Bounds on the magnetization curve of the spin-1/2 Heisenberg antiferromagnet on the diamond-decorated diamond lattice, J = (1/4, 1)

Spins 1/2 sit on the infinite diamond lattice with every bond replaced by a bonded pair of sites, each joined to both its ends. Its 3D cell has ten sites (A1, A2, B1 to B8), and B1(0,−1,0) is B1 shifted by (0,−1,0) cells. Each cell's 20 bonds form two symmetry classes:
class 1, J₁ = 1/4: A1–B1, A1–B2, A1–B3, A1–B4, A1–B5, A1–B6, A1–B7, A1–B8, A2–B1(0,−1,0), A2–B2, A2–B3(−1,0,0), A2–B4, A2–B5(0,−1,0), A2–B6(−1,0,0), A2–B7(0,0,1), A2–B8(0,0,1) (making a connected net)
class 2, J₂ = 1: B1–B5, B2–B4, B3–B6, B7–B8 (making dimers)
H = Σ J Sᵢ·Sⱼ − h Σ Sᶻᵢ counts each bond once, with ħ = 1. Bound the ground-state energy per site e at every h ≥ 0, and the field h* at which all spins become polarized.

Decimal bounds and ranges are rounded outwards (lower ends down, upper ends up), the cone's coefficient of sin²θ up and its highest h down. Gaps come from the rounded bounds.

Let c₁, c₂ be the mean of ⟨S·S⟩ over each class, and m that of ⟨Sᶻ⟩, which by site letter is m = (1/5)m(A) + (4/5)m(B). Then e = (2/5)c₁ + (2/5)c₂ − hm. A piece with total spin T has Tᶻ ≤ T, so any rising line under its levels, plotted against T, is an operator inequality in Tᶻ. Averaged over the piece's symmetry copies, it holds for these means in any state. S₁, S₂, … are a piece's spins as listed, and a sum of spins shares its letter with its quantum number.

The bond A1–B1 has levels −3/4, 1/4 at T = 0, 1, so c₁ ≥ max[−3/4, m(A) + m(B) − 3/4].
The bond B1–B5 likewise gives c₂ ≥ max[−3/4, 2m(B) − 3/4].
(a) On the triangle {A1, B1, B5}, T = S₁+S₂+S₃ gives S₁·S₂ + S₁·S₃ + S₂·S₃ = (1/2)T(T+1) − 9/8. Its lowest level for each T is −3/4, 3/4 at T = 1/2, 3/2, and Tᶻ averages to m(A) + 2m(B). So
  2c₁ + c₂ ≥ max[−3/4, (3/2)m(A) + 3m(B) − 3/2].

Minimizing e under these, with c₁ ≤ 1/4, c₂ ≤ 1/4, |m(A)| ≤ 1/2 and |m(B)| ≤ 1/2, gives a broken line:
h | optimal c₁, c₂ | optimal m(A), m(B) | e ≥
0 to 1 | 0, −3/4 | 1/2, 0 | −3/10 − (1/10)h
1 to 3/2 | −1/2, 1/4 | −1/2, 1/2 | −1/10 − (3/10)h
above 3/2 | 1/4, 1/4 | 1/2, 1/2 | 1/5 − (1/2)h
As e is concave in h, and its slope is at least −1/2, only the corners need proof, each by a positive combination of the inequalities:
  h = 0: e = (1/5)c₂ + (1/5)(2c₁ + c₂) ≥ −3/20 − 3/20 = −3/10
  h = 1: e = (1/5)(c₂ − 2m(B)) + (1/15)(2c₁ + c₂) + (1/15)(4c₁ + 2c₂ − 3m(A) − 6m(B)) ≥ −3/20 − 1/20 − 1/5 = −2/5
  h = 3/2: e = (1/5)(−m(B)) + (1/5)(c₂ − 2m(B)) + (1/10)(4c₁ + 2c₂ − 3m(A) − 6m(B)) ≥ −1/10 − 3/20 − 3/10 = −11/20

Trial states give upper bounds. In the cone state the spins have azimuth 0° at A1, 0° at A2, 255° at B1, 255° at B2, 255° at B3, 105° at B4, 105° at B5, 105° at B6, 255° at B7, 105° at B8 in every cell, and one polar angle θ. So e ≤ −0.1124 sin²θ + (1/5) cos²θ − (1/2)h cos θ, which is least at cos θ ≈ 0.8003 h, up to 1.
State 1 has each class-2 bond at its lowest level with T = Tᶻ = 0, and the other spins up: c₁ = 0, c₂ = −3/4 and m = 1/10, so e ≤ −3/10 − (1/10)h.
State 2 has all spins up: c₁ = 1/4, c₂ = 1/4 and m = 1/2, so e ≤ 1/5 − (1/2)h.

The pieces are added one at a time below. Gaps are relative to 0.300, the size of the trial energy at h = 0. The last column is what the inequalities allow once e is at most the trial energy, before that is rounded.
h | e ≥ from bonds | with (a) | e ≤ | gap | m over its saturated value
0 | −0.600 | −0.300 | −0.300 (state 1) | 0% | ≤ 0.20
0.25 | −0.600 | −0.325 | −0.325 (state 1) | 0% | 1/5
0.5 | −0.600 | −0.350 | −0.350 (state 1) | 0% | 1/5
0.75 | −0.600 | −0.375 | −0.375 (state 1) | 0% | 1/5
1 | −0.600 | −0.400 | −0.400 (state 1) | 0% | 0.20 to 0.60
1.25 | −0.600 | −0.475 | −0.425 (state 2) | 17% | 0.20 to 1.00

For 0 < h < 1 the lower bound meets state 1, which proves a magnetization plateau at m = 1/10, or 1/5 of saturation. Above h = 3/2 the lower bound equals the polarized state's energy, so h* ≤ 3/2. The cone is lower than that state up to h = 1.249. So 1.249 ≤ h* ≤ 1.500.